Choosing moments to bound the energy of a seven-site cluster with 14 bonds in the Hubbard model

The seven sites have one orbital each, and the 14 bonds are 1–2–…–7, 1–3, 1–4, 1–6, 1–7, 2–4, 2–5, 2–6 and 4–6. The Hamiltonian is H = −t Σ hᵢⱼ + U Σ nᵢ↑nᵢ↓, where hᵢⱼ = Σσ (c†ᵢσ cⱼσ + h.c.) hops along a bond. Here t = 1 and U = 4, so energies are in units of t.

E₀ is the lowest energy of this finite lattice model with six electrons. Which of 10 families of constraints raise a lower bound on it most?

Bounds are rounded outwards (lower ones down, upper ones up), and in the table of candidates, shares between 1.5% and 2% are rounded down. Unless stated otherwise, gaps and percentages come from the printed numbers.

The one-electron levels are −4.286, −0.810, −0.618, 1, 1.246, 1.618 and 1.850, so six free electrons close a shell below a gap of 1.618, at a total of −11.43. With the interaction, the best determinant found, which breaks spin symmetry with |n↑ − n↓| up to 0.63, gives E₀ ≤ −6.158, and a Lanczos vector of spin 0 over 1225 determinants gives E₀ ≤ −7.335. Their difference, 1.177, serves as the correlation energy.

A ground state makes the matrix ⟨A†B⟩ positive semidefinite for A, B in any list of operators, and has ⟨A†(Σnᵢ − 6)⟩ = 0, so the least ⟨H⟩ under these conditions is a lower bound. The first list has 1, cᵢσ, nᵢ, nᵢ↑nᵢ↓, cᵢ↑cᵢ↓, the spins Sᵢ and their adjoints. Averaging over spin rotations and the four permutations of the sites that preserve H leaves 75 unknown moments, and the bound is −11.375. No state has the optimal moments found. They make site 7 empty, single and double with probabilities p₀ = 0.000, p₁ = 1.000 and p₂ = 0.000, for which Cauchy–Schwarz limits √(⟨h₁₇⟩² + ⟨h₆₇⟩²) to √(8p₁)(√p₀ + √p₂) = 0.00, yet they have √(1.241² + 1.241²) = 1.76.

At site 3 the equations of motion are
  [c₃↑, H] = −c₁↑ − c₂↑ − c₄↑ + 4n₃↓c₃↑,
  [n₃↓c₃↑, H] = 4n₃↓c₃↑ − (n₃↓c₁↑ − S⁻₃c₁↓ + c†₁↓c₃↑c₃↓) − (n₃↓c₂↑ − S⁻₃c₂↓ + c†₂↓c₃↑c₃↓) − (n₃↓c₄↑ − S⁻₃c₄↓ + c†₄↓c₃↑c₃↓).
They suggest some of these 10 candidates, each taken together with adjoints, spin-rotated images and i ↔ j:
- Hubbard operators: nᵢ↓cᵢ↑ on the 7 sites
- bond hops: c†ᵢσ cⱼσ′ on the 14 bonds
- bond pairs: cᵢσ cⱼσ′ on the 14 bonds
- spin-dressed electrons: Sᶻᵢcⱼ↑ + S⁻ᵢcⱼ↓ on the 14 bonds
- charge-dressed electrons: nᵢcⱼ↑ on the 14 bonds
- electron triples: cᵢ↑cᵢ↓cⱼ↑ on the 14 bonds
- distant spin dressings: Sᶻᵢcₖ↑ + S⁻ᵢcₖ↓ on the 7 pairs i, k two bonds apart
- distant charge dressings: nᵢcₖ↑ on the 7 pairs i, k two bonds apart
- three-site density matrices: ρ ⪰ 0 on the 25 connected triples
- stationarity conditions: ⟨[H, A†B]⟩ = 0, true of any eigenstate, for A and B of the form cᵢ↑ or nᵢ↓cᵢ↑

Each round tries every candidate left. The table gives the share of the remaining gap that it closes, and the best is kept. A row ends when its family is kept. We stop after six rounds. Figures for sets whose bounds aren't printed use unrounded values.

candidate | round 1 | round 2 | round 3 | round 4 | round 5 | round 6
Hubbard operators | 80%
bond hops | 78% | 23% | 6% | 1.6% | 3% | 0%
bond pairs | 44% | 5% | 0% | 0% | 0% | 0%
spin-dressed electrons | 0% | 64%
charge-dressed electrons | 43% | 20% | 20% | 12%
electron triples | 0% | 0% | 0.3% | 0.2% | 0% | 0%
distant spin dressings | 0% | 20% | 47%
distant charge dressings | 10% | 7% | 13% | 6% | 25%
three-site density matrices | 66% | 41% | 25% | 11% | 17% | 13%
stationarity conditions | 0% | 1.5% | 1% | 0.2% | 0.3% | 0.2%

round | added | moments | largest block | seconds for the kept set | E₀ ≥ | gap/correlation energy
1 | Hubbard operators | 102 | 8 | 0.05 | −8.151 | 69%
2 | spin-dressed electrons | 268 | 18 | 0.1 | −7.627 | 25%
3 | distant spin dressings | 409 | 25 | 0.3 | −7.490 | 13%
4 | charge-dressed electrons | 666 | 35 | 0.6 | −7.471 | 12%
5 | distant charge dressings | 729 | 38 | 1.1 | −7.437 | 8.7%
6 | three-site density matrices | 1079 | 38 | 1.7 | −7.424 | 7.6%

The spin-dressed electrons work together with the Hubbard operators: they raise the bound by under 0.001 in round 1, but by 0.524 in round 2. Once the Hubbard operators are in, the gain from bond hops falls from 3.140 to 0.190. Leaving one family out of the final set multiplies its gap by 4.5 (Hubbard operators), 3.1 (spin-dressed electrons), 1.65 (distant spin dressings), 1.39 (charge-dressed electrons), 1.28 (distant charge dressings) and 1.15 (three-site density matrices).

Here are some uncertified moments of the optima found, beside the symmetry-averaged trial state's. Spin correlations are left out where the energy needn't fix them yet.

moment | round 1 | round 2 | round 6 | trial state
⟨n₁⟩ | 0.824 | 0.874 | 0.895 | 0.898
⟨n₂⟩ | 0.825 | 0.728 | 0.679 | 0.671
⟨n₃⟩ | 0.884 | 0.914 | 0.933 | 0.936
⟨n₇⟩ | 0.935 | 0.967 | 0.985 | 0.991
⟨n₁↑n₁↓⟩ | 0.066 | 0.091 | 0.103 | 0.111
⟨n₂↑n₂↓⟩ | 0.048 | 0.057 | 0.052 | 0.054
⟨n₃↑n₃↓⟩ | 0.061 | 0.087 | 0.105 | 0.114
⟨n₇↑n₇↓⟩ | 0.069 | 0.098 | 0.118 | 0.126
⟨h₁₂⟩ | 0.489 | 0.406 | 0.357 | 0.339
⟨h₁₃⟩ | 0.817 | 0.864 | 0.910 | 0.930
⟨h₁₆⟩ | 0.582 | 0.581 | 0.539 | 0.528
⟨h₁₇⟩ | 0.998 | 1.033 | 1.062 | 1.085
⟨h₂₃⟩ | 0.765 | 0.749 | 0.726 | 0.735
⟨S₁·S₂⟩ | – | −0.035 | −0.001 | 0.003
⟨S₁·S₃⟩ | – | −0.178 | −0.173 | −0.173
⟨S₁·S₆⟩ | – | −0.039 | −0.001 | 0.014
⟨S₁·S₇⟩ | – | −0.260 | −0.259 | −0.263

The mean occupations per one-electron orbital, each rounded on its own, are:

level | round 1 | round 2 | round 6 | trial state
−4.286 | 1.978 | 1.927 | 1.928 | 1.924
−0.810 | 1.641 | 1.739 | 1.761 | 1.790
−0.618 | 1.551 | 1.694 | 1.761 | 1.794
1.000 | 0.528 | 0.275 | 0.095 | 0.065
1.246 | 0.201 | 0.201 | 0.177 | 0.154
1.618 | 0.093 | 0.081 | 0.120 | 0.115
1.850 | 0.008 | 0.084 | 0.157 | 0.158

With the multipliers checked in interval arithmetic, the families kept give −7.424 ≤ E₀ ≤ −7.335. For other values of U, here is the bracket with the first list and Hubbard operators, and the share of it that one more family closes.

U | −8 | −2 | 1 | 2 | 8 | 16
E₀ ≤ | −27.968 | −14.572 | −10.138 | −9.029 | −5.539 | −4.307
E₀ ≥ | −28.891 | −14.771 | −10.203 | −9.284 | −6.961 | −5.777
bond hops | 11% | 8% | 13% | 18% | 24% | 24%
bond pairs | 0% | 0% | 0% | 0% | 5% | 3%
spin-dressed electrons | 17% | 42% | 65% | 68% | 60% | 59%
charge-dressed electrons | 55% | 44% | 40% | 35% | 15% | 14%
electron triples | 0% | 0% | 0% | 0% | 0% | 0.4%
distant spin dressings | 3% | 12% | 20% | 19% | 19% | 22%
distant charge dressings | 5% | 8% | 6% | 7% | 7% | 8%
three-site density matrices | 50% | 40% | 40% | 42% | 39% | 44%
stationarity conditions | 0.3% | 0.2% | 0.1% | 1% | 1% | 0.4%